Sum-rule bounds on the polarizability of xenon difluoride

Xenon difluoride, XeF₂, is linear, in the order F–Xe–F along z. It has F–Xe = 1.99 Å. Ĥ is the Coulomb Hamiltonian of 10 electrons (34 more are frozen) in 10 orbitals: 2πg⁴ 6σg² 3πu⁴ of Hartree–Fock (RHF) in def2-TZVPD (whose core potential replaces a further 28 electrons, not counted in the labels), and the 5 virtual combinations spanning their coupled response to an electric field along x. Its rounded integrals define a finite-basis problem, not the continuum one. Energies are in Eh, with totals counted from E(RHF) = −527.075 Eh. The Fock levels are 2πg −0.635, 6σg −0.547, 3πu −0.510, v₁ 0.214, v₂ 0.233, v₃ 0.323, v₄ 0.498 and v₅ 0.676. Percentages are uncertified weights of vectors in excitations i → a of the RHF determinant (only the largest are listed).

ψ is the lowest of 2528 ¹Ag states (in D₂h). An excited state n, at ω above it, has strength s = |⟨n|X|ψ⟩|², where X sums the electrons' coordinates. Bound α_xx = 2Σs/ω in atomic units, from the sums m_k = Σsωᵏ, which are expectation values in ψ, and a sharp floor under ω. Bounds are rounded outwards. Widths are taken from the printed bounds; other table entries, intermediate steps and diagnostics use unrounded values.

X takes ψ into 2428 excited ¹B₃u states, as 42% 3πu → v₁, 23% 3πu → v₂ and 16% 2πg → v₃. The lowest (61% 3πu → v₁) has ω ≥ Δ = 0.478. Both ψ and Δ come from an untimed diagonalization, and are then verified. The sums are m₀ = 5.64310, m₁ = 3.78400, m₂ = 2.74613 and m₃ = 2.17349. Putting every ω at Δ gives Unsöld's α_xx ≤ 2m₀/Δ = 11.286/0.478 ≈ 23.7. The mean is a₁ = m₁/m₀ = 0.67055, so by convexity α_xx ≥ 11.286/0.67055 ≈ 16.8. With the variance b₁² = m₂/m₀ − a₁² ≈ 0.03699, the worst case is a 2×2 matrix with elements a₁, b₁ and a* that has one level at Δ. That needs a* = 0.478 + 0.03699/(0.67055 − 0.478) ≈ 0.6701, so α_xx ≤ 11.286/(0.67055 − 0.03699/0.6701) ≈ 18.4. From m₃ the true element is a₂ ≈ 0.9200, and 11.286/(0.67055 − 0.03699/0.9200) ≈ 17.90 is a lower bound again. In general the sums through m_2k fix k Lanczos steps, and α_xx = 2m₀/(a₁ − b₁²/(a₂ − b₂²/…)). As the derivatives of 1/ω alternate in sign, this is too low when cut off after a_k (Gauss), and too high when closed by the a* that puts a pole at Δ (Radau):
k | a_k | b_k | a* | α_xx ≥ | ≤ | width/middle
1 | 0.6706 | 0.1923 | 0.6701 | 16.8 | 18.4 | 9.1%
2 | 0.9200 | 0.2313 | 0.6921 | 17.90 | 18.02 | 0.67%
3 | 1.397 | 0.7503 | 1.276 | 17.954 | 17.980 | 0.14%
4 | 2.185 | 0.7896 | 1.164 | 17.9664 | 17.9717 | 0.029%

The 4 steps take 16 ms. At k = 2, Gauss puts the rounded strengths 4.357 at 0.566 and 1.286 at 1.025, and Radau 1.779 at 0.478, 3.174 at 0.680 and 0.690 at 1.125. The uncertified spectrum's main lines are 2.97 at 0.537 (60% 3πu → v₂), 1.08 at 0.713 (98% 2πg → v₃) and 0.746 at 1.070 (98% 2πg → v₅). Radau's pole at Δ gives 41% of its bound, but the real level only 6.0% of α_xx. The upper side has 39% of the unrounded slack. The oscillator strengths sum to 2m₁ = 7.57, against 10 active electrons.

For comparison, coupled Hartree–Fock with all explicit electrons and all of def2-TZVPD gives α_xx = 24.6 (uncertified). At a frequency ν < 0.478, 2/ω becomes 1/(ω − ν) + 1/(ω + ν). At k = 4, the ν² coefficient of α_xx lies in [52.07, 52.39], and α_xx(ν) in:
ν | k = 1 | k = 2 | k = 4
0.14 | [17.5, 19.7] | [18.95, 19.15] | [19.055, 19.070]
0.29 | [20.7, 26.1] | [23.60, 24.52] | [23.99, 24.13]
0.43 | [28.5, 70.6] | [39.4, 56.1] | [42.9, 48.7]